A sum of squares for a Kitaev–Γ model on an open chain of four sites

Each site has a spin ½ with Pauli matrices X, Y, Z, and a string is a product of these. Enclose the lowest eigenvalue E₀ of
  (a) H = 2X₁X₂ + 2Z₂Z₃ + 2X₃X₄ + Y₁Z₂ + Z₁Y₂ + X₂Y₃ + Y₂X₃ + Y₃Z₄ + Z₃Y₄
  (b) H = 2Z₁Z₂ + X₂X₃ + 2Z₃Z₄ + 2X₁Y₂ + 2Y₁X₂ + 2Y₂Z₃ + 2Z₂Y₃ + 2X₃Y₄ + 2Y₃X₄

Bounds are rounded outwards (lower ones down, upper ones up). Unless stated otherwise, percentages come from the rounded numbers as printed.

(a) Giving each term its own lowest eigenvalue, E₀ ≥ −12. The aim is to write the energy as a constant plus squares A†A, whose means cannot be negative. H is unchanged by the site permutation (1 4)(2 3). Average the ground state over the group that this generates, and write ≃ between operators that then have equal means. Then H ≃ 4X₁X₂ + 2Z₂Z₃ + 2Y₁Z₂ + 2Z₁Y₂ + 2Y₂X₃. In A†A, two strings with real coefficients leave a cross term only if they commute, and a relative factor i reverses that. Take
  A₁ = 4 − 6Z₂Z₃ + 9X₃X₄ + X₂Y₃ + 3Y₃Z₄ + 4Z₃Y₄ − 8iZ₂Y₃X₄ + iY₂Z₃Z₄ + 3Y₂X₄
    A₁†A₁ = 233 + 96Z₂Z₃ + 192X₃X₄ + 56X₂Y₃ + 96Y₃Z₄ + 92Z₃Y₄ + 36Y₂X₃ − 6X₂Z₄ ≃ 233 + 96Z₂Z₃ + 192X₁X₂ + 92Y₂X₃ + 96Z₁Y₂ + 92Y₁Z₂ − 6Z₁X₃
Let W = A₁†A₁, and compare it with the energy term by term:
operator | coefficient in W | in 48H
X₁X₂ | 192 | 192
Z₂Z₃ | 96 | 96
Y₁Z₂ | 92 | 96
Z₁Y₂ | 96 | 96
Y₂X₃ | 92 | 96
Z₁X₃ | −6 | 0
1 | 233 | 0
So 48H ≃ W − 233 + 4Y₁Z₂ + 4Y₂X₃ + 6Z₁X₃. As ⟨W⟩ ≥ 0 and no string's mean exceeds 1 in size, E₀ ≥ (−233 − 4 − 4 − 6)/48 = −247/48 ≥ −5.1459.

For an upper bound, start from the state with X₁X₂ = Y₁Z₂ = X₃X₄ = Z₃Y₄ = −1. With c = cos θ and s = sin θ, U = exp(iθG/2) has U†PU = cP + i·sPG if P anticommutes with G. Apply U for
  G = Z₂Y₃X₄, c₁ = 21/29, s₁ = 20/29
Only products of the fixed strings have nonzero means in the starting state, so ⟨X₁X₂⟩ = ⟨X₃X₄⟩ = −c₁ = −21/29, ⟨Z₂Z₃⟩ = −s₁ = −20/29, ⟨Y₁Z₂⟩ = ⟨Z₃Y₄⟩ = −1, ⟨Z₁Y₂⟩ = ⟨Y₃Z₄⟩ = c₁ = 21/29, ⟨X₂Y₃⟩ = ⟨Y₂X₃⟩ = 0. This gives ⟨H⟩ = 2·(−21/29) + 2·(−20/29) + 2·(−21/29) − 1 + 21/29 + 21/29 − 1 = −140/29 ≤ −4.8275.

Hence −5.1459 ≤ E₀ ≤ −4.8275, a gap of 6.6% of the trial energy's depth below the spectrum's mean (at 0). Numerically (uncertified) E₀ ≈ −4.8990, so the lower bound has 78% of the slack.

(b) Term by term, E₀ ≥ −17. Average as before. Then H ≃ 4Z₁Z₂ + X₂X₃ + 4X₁Y₂ + 4Y₁X₂ + 4Y₂Z₃. Take
  A₁ = 7 + X₂X₃ + 3Y₂Z₃ + 8Z₂Y₃ − 3iX₁Z₂X₃ − iY₂X₃X₄ + 3iX₂Y₃Z₄
    A₁†A₁ = 142 + 62X₂X₃ + 58Y₂Z₃ + 118Z₂Y₃ − 6X₁Y₂ + 2Z₂X₄ − 6Z₃Z₄ + 6Y₃X₄ − 48X₁Z₃ − 48Y₂Z₄ + 18X₁Y₂Z₃Z₄ ≃ 142 + 62X₂X₃ + 176Y₂Z₃ − 46X₁Z₃ − 6Z₁Z₂ − 48Z₁Y₃ + 18Z₁Z₂Y₃X₄
  A₂ = 3Z₂ + 12Y₃ + 8X₄ + 3iY₂X₃ + 8iX₃Z₄ − 8iZ₃Y₄
    A₂†A₂ = 354 + 72Z₂Y₃ + 48Z₂X₄ + 18X₂X₃ + 320Y₃X₄ + 72Y₂Z₃ + 320Z₃Z₄ + 320X₃Y₄ + 48Y₂Z₄ ≃ 354 + 144Y₂Z₃ + 48X₁Z₃ + 18X₂X₃ + 320X₁Y₂ + 320Z₁Z₂ + 320Y₁X₂ + 48Z₁Y₃
Let W = A₁†A₁ + A₂†A₂:
operator | in W | in 80H
Z₁Z₂ | −6 + 320 = 314 | 320
X₂X₃ | 62 + 18 = 80 | 80
X₁Y₂ | 320 | 320
Y₁X₂ | 320 | 320
Y₂Z₃ | 176 + 144 = 320 | 320
X₁Z₃ | −46 + 48 = 2 | 0
Z₁Y₃ | −48 + 48 = 0 | 0
Z₁Z₂Y₃X₄ | 18 | 0
1 | 142 + 354 = 496 | 0
So 80H ≃ W − 496 + 6Z₁Z₂ − 2X₁Z₃ − 18Z₁Z₂Y₃X₄. Thus E₀ ≥ (−496 − 6 − 2 − 18)/80 = −6.525.

For an upper bound, take these blocks side by side (unnormalized, with Z = 1 on ↑):
  −i|↑↑↑⟩ − 3|↑↑↓⟩ − 2i|↑↓↓⟩ + 3i|↓↑↑⟩ + 6|↓↑↓⟩ + 3i|↓↓↓⟩ on sites 1, 2 and 3, with ⟨X₃⟩ = 0, ⟨Y₃⟩ = ⟨X₁Y₂⟩ = ⟨Z₂Y₃⟩ = −21/34, ⟨Z₃⟩ = ⟨Y₂Z₃⟩ = −12/17, ⟨Y₁X₂⟩ = 3/34, ⟨Z₁Z₂⟩ = −15/34, ⟨X₂X₃⟩ = 11/34
  3|↑⟩ + |↓⟩ on site 4, with ⟨X₄⟩ = 3/5, ⟨Y₄⟩ = 0, ⟨Z₄⟩ = 4/5
A term's mean is the product of its parts' means in the blocks. This gives ⟨H⟩ = 2·(−15/34) + 11/34 + 2·(−12/17)·(4/5) + 2·(−21/34) + 2·(3/34) + 2·(−12/17) + 2·(−21/34) + 2·(−21/34)·(3/5) = −1043/170 ≤ −6.1352.

Hence −6.525 ≤ E₀ ≤ −6.1352, a gap of 6.4% of the trial energy's depth below the spectrum's mean (at 0). Numerically E₀ ≈ −6.4370, so the upper bound has 77% of the slack. Of the unrounded lower bound's slack in the ground state, in shares rounded to add up, the squares in turn hold 38%, 14%, and the leftover terms 48%.